A particle in a polyiamond of 38 triangles

·· ·· ·· ·· ▲A ·· ·· ·· ·· ·· ··
·· ·· ▼B ▲C ▼D ▲E ▼F ▲G ▼H ▲I ··
▲J ▼K ▲L ▼M ▲N ▼O ▲P ▼Q ▲R ▼S ▲T
·· ·· ▼U ▲V ▼W ▲X ▼Y ▲Z ▼a ▲b ▼c
▲d ▼e ▲f ▼g ▲h ▼i ▲j ▼k ·· ▼l ··

These equilateral triangles of side 1 are joined along their common edges. Bound the lowest eigenvalue λ₁ of the continuum −∇² with hard walls. How much must be known about the higher levels?

Bounds are rounded outwards (lower ones down, upper ones up), and the tabulated levels μ are rounded down and Ritz values up. Gaps come from the printed bounds.

The area is 19√3/2, so Faber–Krahn gives λ₁ ≥ 1.104. Along the three lattice directions, chord lengths ℓ are at most (6, 4, 4) in N, O, P, Q and R; (5, 4, 4) in W, X, Y, Z and a; (4, 4, 4) in E, F, G, i, j and k. Each chord costs at least π²/ℓ², |∇ψ|² is 2/3 of the three squared derivatives' sum, and no triangle, listed or not, has a smaller Σ1/ℓ² than the first, so λ₁ ≥ (2π²/3)(1/36 + 1/16 + 1/16) ≥ 1.005.

Crouzeix–Raviart functions are linear on each triangle and match only at edge midpoints. Their lowest level μ obeys μu = 16u − 4s, where s sums u over the other edges of an edge's two triangles. By Collatz–Wielandt, the largest s/u for any positive u on the 46 inner edges bounds μ from below:

edge | u | s | s/u ≤
AD | 24 | 40 + 48 = 88 | 3.667
BC | 25 | 40 + 50 = 90 | 3.600
CD | 40 | 24 + 25 + 50 + 48 = 147 | 3.675
CM | 50 | 25 + 40 + 47 + 71 = 183 | 3.660
DE | 48 | 24 + 40 + 42 + 71 = 177 | 3.688
EF | 42 | 48 + 71 + 35 = 154 | 3.667
EO | 71 | 48 + 42 + 84 + 88 = 262 | 3.691
FG | 35 | 42 + 29 + 57 = 128 | 3.658
GH | 29 | 35 + 57 + 14 = 106 | 3.656
GQ | 57 | 35 + 29 + 81 + 65 = 210 | 3.685
HI | 14 | 29 + 22 = 51 | 3.643
IS | 22 | 14 + 45 + 22 = 81 | 3.682
JK | 7 | 23 | 3.286
KL | 23 | 7 + 47 + 29 = 83 | 3.609
LM | 47 | 50 + 23 + 29 + 71 = 173 | 3.681
LU | 29 | 23 + 47 + 36 = 106 | 3.656
MN | 71 | 50 + 47 + 84 + 80 = 261 | 3.677
NO | 84 | 71 + 71 + 80 + 88 = 310 | 3.691
NW | 80 | 71 + 84 + 63 + 77 = 295 | 3.688
OP | 88 | 71 + 84 + 81 + 88 = 324 | 3.682
PQ | 81 | 57 + 88 + 88 + 65 = 298 | 3.680
PY | 88 | 88 + 81 + 81 + 73 = 323 | 3.671
QR | 65 | 57 + 81 + 45 + 57 = 240 | 3.693
RS | 45 | 22 + 65 + 57 + 22 = 166 | 3.689
Ra | 57 | 65 + 45 + 58 + 41 = 209 | 3.667
ST | 22 | 22 + 45 + 12 = 79 | 3.591
Tc | 12 | 22 + 19 = 41 | 3.417
UV | 36 | 29 + 63 + 39 = 131 | 3.639
VW | 63 | 80 + 36 + 39 + 77 = 232 | 3.683
Vg | 39 | 36 + 63 + 19 + 25 = 143 | 3.667
WX | 77 | 80 + 63 + 81 + 60 = 284 | 3.689
XY | 81 | 88 + 77 + 60 + 73 = 298 | 3.680
Xi | 60 | 77 + 81 + 32 + 31 = 221 | 3.684
YZ | 73 | 88 + 81 + 58 + 41 = 268 | 3.672
Za | 58 | 57 + 73 + 41 + 41 = 212 | 3.656
Zk | 41 | 73 + 58 + 20 = 151 | 3.683
ab | 41 | 57 + 58 + 19 + 17 = 151 | 3.683
bc | 19 | 12 + 41 + 17 = 70 | 3.685
bl | 17 | 41 + 19 = 60 | 3.530
de | 2 | 6 | 3.000
ef | 6 | 2 + 19 = 21 | 3.500
fg | 19 | 39 + 6 + 25 = 70 | 3.685
gh | 25 | 39 + 19 + 32 = 90 | 3.600
hi | 32 | 60 + 25 + 31 = 116 | 3.625
ij | 31 | 60 + 32 + 20 = 112 | 3.613
jk | 20 | 41 + 31 = 72 | 3.600

So μ ≥ 16 − 4×48/13 = 16/13, from QR. Liu's bound 1/λ₁ ≤ 1/μ + (0.1893h)² allows for what such functions miss on triangles of side h. With h = 1 it gives λ₁ ≥ 1.178. From above, take a continuous piecewise linear ψ with these values on the lattice with h = 1/2, where dots lie on the wall:

                     ·
                   ·   ·
         ·   ·   ·   3   ·   ·   ·   ·   ·
           ·   3   6   8   8   8   6   4   ·
     ·   ·   ·   8  13  15  15  13  10   5   ·
   ·   0   2   7  14  18  19  18  14  10   4   ·
 ·   ·   ·   5  12  17  20  20  17  12   7   3   ·
           ·   7  13  17  18  16  11   6   3   ·
     ·   ·   ·   7  11  13  12   8   ·   2   ·
   ·   0   0   2   5   7   7   5   ·   ·   ·
 ·   ·   ·   ·   ·   ·   ·   ·   ·       ·

With Σψ² = 6550 and Σψψ′ = 17840 over neighbouring pairs, λ₁ ≤ 32(19650 − 17840)/(19650 + 17840) ≤ 1.545. On finer meshes, the same two methods give:

h | edges | μ | lower | upper | gap/upper | time
1/2 | 206 | 1.3902 | 1.373 | 1.535 | 11% | 10 ms
1/4 | 868 | 1.426 | 1.421 | 1.480 | 4.0% | 20 ms
1/8 | 3560 | 1.4402 | 1.439 | 1.461 | 1.5% | 70 ms
1/16 | 14416 | 1.4458 | 1.4455 | 1.4542 | 0.60% | 0.9 s (also bounding λ₂ to λ₅)

The finest mesh also proves λ₂ ≥ ρ = 3.05. For a normalized trial state u of energy Λ < ρ and a field σ with div σ = −Λu, let η² = ∫|σ − ∇u|². Lehmann–Goerisch gives 1/λ₁ ≤ 1/Λ + ρη²/(Λ²(ρ − Λ)).

degree | triangles | η² | lower | upper Λ | gap/upper | time
2 | 152 | 0.0157 | 1.431 | 1.461 | 2.1% | 10 ms
4 | 152 | 0.0040 | 1.4447 | 1.45232 | 0.52% | 30 ms
2 | 280, graded | 0.0022 | 1.4476 | 1.4518 | 0.29% | 20 ms
4 | 408, graded | 1.9×10⁻⁵ | 1.449830 | 1.449867 | 0.0026% | 50 ms

Keep degree 4 without grading, whose lowest Ritz values are 1.4524, 3.067, 4.065 and 5.416. With n states, ρ must bound level n + 1 and exceed the n-th of these.

n | source of ρ | ρ | λ₁ ≥ | gap/1.4524
1 | two equal discs (Krahn–Szegő) | 2.20 | 1.440 | 0.85%
1 | h = 1/2 | 2.83 | 1.4442 | 0.56%
1 | h = 1/4 | 2.98 | 1.4446 | 0.54%
1 | h = 1/16 | 3.05 | 1.4447 | 0.53%
2 | h = 1/16 | 4.04 | 1.4461 | 0.43%
4 | h = 1/16 | 6.33 | 1.4471 | 0.36%